Local energies of the spin-½ XX comb

Each cell n ∈ ℤ has spins aₙ and bₙ of length ½ (ħ = 1), and

H = Σₙ [aˣₙaˣₙ₊₁ + aʸₙaʸₙ₊₁ + 0.5 (aˣₙbˣₙ + aʸₙbʸₙ)].

Bound the ground-state energy per cell, e, by Barta's inequality with Jastrow functions.

Bounds are rounded outwards (lower ones down, upper ones and ⟨H⟩ up). Gaps come from the printed bounds.

Turning a₁, b₂, a₃, b₄, … by π about z leaves no positive off-diagonal element. The ground state is then nonnegative, so for any ψ > 0, e is an average of the local energy Hψ/ψ per cell over configurations, and at least its minimum. A pattern lists the sites in the order a₁, b₁, a₂, … and repeats.

For ψ = 1 the local energy is 0 on ↑↑, −0.25 on ↑↓, −0.125 on ↑↑↑↓, −0.625 on ↑↑↓↑, −0.75 on ↑↓↓↑ and −7/12 on ↑↓↑↓↓↑, and a search of all patterns finds nothing lower than −0.75.

For ψ = Πₙ u^(2 bᶻₙaᶻₙ₊₁), lowering aᶻₙ and raising aᶻₙ₊₁ multiplies ψ by u^(−2bᶻₙ₋₁ + 2bᶻₙ); lowering aᶻₙ and raising bᶻₙ, by u^(−2bᶻₙ₋₁ + 2aᶻₙ₊₁) (with the values before the move).

pattern | local energy | at u = 10/9
↑↑ | 0 | 0.0000
↑↓ | −0.25u² | −0.3086
↑↑↑↓ | −0.125 | −0.1250
↑↑↓↑ | −0.625 | −0.6250
↑↑↓↓ | −0.5u² | −0.6173
↑↓↓↑ | −0.75u⁻² | −0.6075

Each piece of the local energy depends on at most four consecutive spins, so a configuration is a path through overlapping words, and the lowest is a cycle. The table shows a few, including the lowest from a search of them all, the pattern ↑↑↓↑, so e ≥ −0.625.

For ψ = Πₙ u^(2 aᶻₙbᶻₙ) v^(2 aᶻₙaᶻₙ₊₁), lowering aᶻₙ and raising aᶻₙ₊₁ multiplies ψ by u^(−2bᶻₙ + 2bᶻₙ₊₁) v^(−2aᶻₙ₋₁ + 2aᶻₙ₊₂); lowering aᶻₙ and raising bᶻₙ, by v^(−2aᶻₙ₋₁ − 2aᶻₙ₊₁).

pattern | local energy | at u = 6/7, v = 6/7
↑↑ | 0 | 0.0000
↑↓ | −0.25v⁻² | −0.3403
↑↑↑↓ | −0.125v⁻² | −0.1701
↑↑↓↑ | −0.625v² | −0.4592
↑↑↓↓ | −0.5u⁻²v² | −0.5000
↑↓↓↑ | −0.25v² − 0.5u²v² | −0.4536
↑↑↓↑↓↑ | −0.5 | −0.5000
↑↓↑↓↓↑↓↑ | −0.25 − 0.25u²v⁻² | −0.5000

With words of seven spins, the search finds no cycle below the pattern ↑↑↓↓, so e ≥ −0.5.

A matrix-product state of bond dimension 32 gives e ≤ −0.439. Each row below optimizes one factor for every product of z components of its type and of even degree. Distances count places in the order above. The factors printed above were simplified, so a row of the same type can do better. A gap is the distance to −0.439 as a fraction of |e| ≈ 0.439.

products | factors | e ≥ | gap | some lowest patterns | ⟨H⟩ in ψ | time
pairs, distance ≤ 1 | 2 | −0.625 | 42% | ↑↑↓↑, ↑↓↓↑, ↑↓↓↓ | −0.378 | 0.02 s
pairs, distance ≤ 2 | 4 | −0.492 | 12% | ↑↑↓↓, ↑↓↓↑, ↑↑↓↓↓↑ | −0.414 | 0.04 s
pairs, distance ≤ 3 | 6 | −0.488 | 11% | ↑↓↓↑, ↑↑↓↑↓↑, ↑↑↑↑↓↓↓↓ | −0.417 | 0.03 s
pairs, distance ≤ 4 | 8 | −0.472 | 7.5% | ↑↑↓↓, ↑↓↓↑, ↑↑↓↑↓↑ | −0.424 | 0.05 s
pairs, distance ≤ 5 | 10 | −0.471 | 7.3% | ↑↑↓↓, ↑↓↓↑, ↑↑↑↑↓↓↓↓ | −0.424 | 0.2 s
pairs, distance ≤ 6 | 12 | −0.464 | 5.7% | ↑↑↑↑↓↓↓↓, ↑↑↓↓↑↓↓↑, ↑↓↑↓↓↑↑↓↓↓ | not computed | 0.9 s
degree ≤ 4, distance ≤ 3 | 8 | −0.487 | 11% | ↑↑↓↓, ↑↓↓↑, ↑↑↓↑↓↑ | −0.413 | 0.04 s
degree ≤ 4, distance ≤ 4 | 16 | −0.467 | 6.4% | ↑↑↓↓, ↑↓↓↑, ↑↑↑↑↓↓↓↓ | −0.428 | 0.1 s

So local energies and that state give −0.464 ≤ e ≤ −0.439. The lower bound comes from the optimized factors of the row “pairs, distance ≤ 6”, by a separate certificate that is not printed. For comparison, locally translation-invariant density matrices on eight spins give e ≥ −0.455 (0.3 s), a gap of 0.016, which is 1.6 times narrower than the 0.025 of local energies. Altogether, with those density matrices, −0.455 ≤ e ≤ −0.439.